A ground-state bootstrap for the compass chain in a field

Each cell n ∈ ℤ has two spins ½, with Pauli matrices (Xₙ, Yₙ, Zₙ) and (X′ₙ, Y′ₙ, Z′ₙ), and

H = Σₙ [−XₙX′ₙ + 1.5 Z′ₙZₙ₊₁ − 0.5 (Zₙ + Z′ₙ)].

Without a trial state, bound ⟨XₙX′ₙ⟩ and the energy per cell, e, in every translation-invariant ground state.

Bounds are rounded outwards (lower ones down, upper ones up). Widths and percentages come from the printed bounds.

A ground state is stationary and no local operator A can lower its energy, so ⟨[H, A]⟩ = 0 and ⟨A†[H, A]⟩ ≥ 0. For example,

[H, Xₙ] = 2i(−0.5Yₙ + 1.5Z′ₙ₋₁Yₙ),
[H, Zₙ] = 2i(YₙX′ₙ),
[H, X′ₙ] = 2i(−0.5Y′ₙ + 1.5Y′ₙZₙ₊₁),
[H, Z′ₙ] = 2i(XₙY′ₙ).

A semidefinite program over locally translation-invariant density matrices on four spins (ordered 1, 1′, 2, …) gives only ⟨XₙX′ₙ⟩ ≥ −1. Each line adds one equation, or the real part of one inequality, rescaled and with its strings translated to the origin. It was picked for its gain and brevity, from up to 12 violated ones tried at that step. Its value at the previous optimum and the program's new bound follow. Any last steps that gained almost nothing are left out.
- A = X′₁ − iY′₁Z₂: ⟨Z₁ + Z′₁ + 2X₁X′₁ − 3Z′₁Z₂⟩ ≥ 3 (was −2.00), and now ⟨XₙX′ₙ⟩ ≥ −0.001.
- A = 3Z₁ − iY₁X′₁: ⟨Z₁ + Z′₁ + 20X₁X′₁ − 6Z′₁Z₂⟩ ≥ 12 (was 6.00), and now ⟨XₙX′ₙ⟩ ≥ 0.314.

Starting afresh from ⟨XₙX′ₙ⟩ ≤ 1:
- A = 2X₂ − iZ′₁Y₂: ⟨5Z₁ + 4Z′₁ + 4X₁X′₁ − 15Z′₁Z₂⟩ ≥ 12 (was 4.00), and now ⟨XₙX′ₙ⟩ ≤ 0.837.
- A = X₁Y′₁: ⟨2Z′₁ − X₁X′₁ + Y₁Y′₁ + 3X₁X′₁Z₂ − 3Z′₁Y₂Y′₂⟩ = 0 (was −0.41), and now ⟨XₙX′ₙ⟩ ≤ 0.835.

Starting afresh from e ≤ 2.629:
- A = 2X₁X′₁ + 2iY₁X′₁ − Y₁Y′₁: ⟨25Z₁ + 37Z′₁ + 8X₁X′₁ − 12Z₁Z′₁ − 54Z′₁Z₂ − 12Z₁Z₂ − 12Z′₁Z′₂ + 24Z₁Z′₁Z₂ + 12Z′₁Z₂Z′₂⟩ ≥ 12 (was −181.33), and now e ≤ 1.092.
- A = X′₁ − iY′₁Z₂: ⟨Z₁ + Z′₁ + 2X₁X′₁ − 3Z′₁Z₂⟩ ≥ 3 (was −2.18), and now e ≤ −1.499.

The state may be averaged over complex conjugation and over the Pauli strings that commute with H, which settles many equations. With the remaining ones that fit the window (for single strings A within it), and the inequalities of all A on k adjacent spins, the bounds are as follows. Widths are those of e, relative to the estimate |e| ≈ 1.692 from the trial state below.

spins | k | equations | ⟨XₙX′ₙ⟩ | e | width / |e| | time
3 | 1 | 0 | −0.001 to 0.996 | −1.892 to −0.166 | 102% | 0.06 s
4 | 2 | 2 | 0.316 to 0.817 | −1.831 to −1.551 | 17% | 0.1 s
5 | 3 | 10 | 0.363 to 0.605 | −1.742 to −1.616 | 7.4% | 0.3 s
6 | 4 | 40 | 0.381 to 0.529 | −1.737 to −1.651 | 5.1% | 4 s
7 | 4 | 104 | 0.386 to 0.503 | −1.715 to −1.666 | 2.9% | 12 s

A matrix-product state of bond dimension 16 has ⟨XₙX′ₙ⟩ = 0.3964 and proves e ≤ −1.692. On seven spins:

conditions | ⟨XₙX′ₙ⟩
equations only | −0.778 to 0.778
equations, k = 1 | −0.001 to 0.778
equations, k = 2 | 0.340 to 0.606
equations, k = 3 | 0.367 to 0.567
equations, k = 4 | 0.386 to 0.503
e ≤ −1.692 only | 0.308 to 0.616
equations, k = 4, e ≤ −1.692 | 0.387 to 0.500

The interval from commutators, of width 0.117, is 2.6 times narrower than the one from the trial energy, of width 0.308. On seven spins positivity alone gives e ≥ −1.715, and commutators add nothing to these digits. Without a trial state, the best bounds are 0.386 ≤ ⟨XₙX′ₙ⟩ ≤ 0.503 and −1.715 ≤ e ≤ −1.666. They come from the first table's row for seven spins. The programs' certificates are not printed.